A two-dimensional donor with Rashba and Dresselhaus couplings, in a Zeeman field

In effective atomic units, H = ½p² + 2σ_xp_y − σ_z − 1/r, with Pauli matrices σ. The Rashba and Dresselhaus constants are 1 and 1, with x along [110]. Enclose E, the second level with J_z = L_z + σ_z/2 ≡ 1/2 mod 2, in the 2D continuum.

Bounds are rounded outwards (lower ones down, upper ones up). Gaps and percentages come from the printed numbers.

Without the attraction, H₀ has the lowest band ½p² − √((2p_y)² + 1²). At its minimum the spin makes an angle with the field whose cosine is 0.25, and the energy is E₀ = −2²/2 − 1²/8 = −2.125.

Giving 0.125p² to the attraction puts its second level in this sector, n = 3/2, at −(2/9)/0.25. Then the band of H₀ − 0.125p² starts at −2²/1.5 − 0.75·1²/8 = −265/96. Together, E ≥ −3.6494.

To prove E ≥ ε, show that H − ε has at most one negative eigenvalue. For a share t of the kinetic energy, write H − ε = [t(p² + λ²)/2 − 1/r] + W. The bracket is diagonal in the Sturmians, which are Coulomb functions with the common exponent λ and ⟨1/r⟩ = 1. Its entries are tλn − 1, with n = radial nodes + |m| + ½, so only the first few are negative. If W ≥ 0, then W ≥ WP(PWP)⁻¹PW for any projector P (Aronszajn), and with P on a few Sturmians that leaves a finite matrix.

Now P takes all Sturmians with n ≤ N. The upper bound is Rayleigh–Ritz's in the same shells, with its own λ, and both are checked in interval arithmetic.
N | functions | λ | t | lower | upper | gap/binding | seconds, given λ
3/2 | 4 | 2.2 | 0.22 | −3.20 | −1.2 | 7.5 | 0.01
5/2 | 9 | 2.2 | 0.16 | −2.88 | −1.65 | 4.6 | 0.01
9/2 | 25 | 2.2 | 0.11 | −2.63 | −2.10 | 2.0 | 0.01
13/2 | 49 | 2.2 | 0.082 | −2.50 | −2.28 | 0.83 | 0.01
19/2 | 100 | 2.2 | 0.066 | −2.420 | −2.363 | 0.21 | 0.02
27/2 | 196 | 2.2 | 0.06 | −2.3945 | −2.3866 | 0.030 | 0.04
39/2 | 400 | 2.2 | 0.059 | −2.39029 | −2.39002 | 0.0010 | 0.2
49/2 | 625 | 2.2 | 0.059 | −2.390153 | −2.390139 | 5.3e-5 | 0.4
The binding energy obeys 0.265139 ≤ E₀ − E ≤ 0.265153, and relative gaps use its lower end. The earlier lower bound falls short of the best upper one by 475% (shared kinetic energy).

Keeping only the lowest angular momenta, at N = 27/2 and the same λ, with t searched afresh:
max abs(m) | its weight in ψ at N = 49/2 (uncertified) | lower | upper
0 | 0.2119 | −3.8 | −1.2
1 | 0.1284 | −3.09 | −1.72
2 | 0.1885 | −2.88 | −2.07
3 | 0.1031 | −2.71 | −2.22
4 | 0.1345 | −2.63 | −2.295

The best Ritz function's moments (uncertified) are ⟨1/r⟩ ≈ 0.541, ⟨r⟩ ≈ 2.63, ⟨σ_xp_y⟩ ≈ −1.81 and ⟨σ_z⟩ ≈ 0.310.

Other levels, bounded the same way:
sector | level | lower | upper | level − E ≥ | ≤
J_z ≡ −1/2 mod 2 | 1 | −3.78380 | −3.78378 | −1.39367 | −1.39362
J_z ≡ 1/2 mod 2 | 1 | −4.46960 | −4.46959 | −2.07947 | −2.07943

Varying the Zeeman field:
Zeeman field | E₀ | binding at least | at most
0 | −2 | 0.2217 | 0.2230
0.5 | −65/32 | 0.23943 | 0.24024
1 | −2.125 | 0.26513 | 0.26516
2 | −2.5 | 0.34466 | 0.34467
4 | −4 | 0.42861 | 0.42864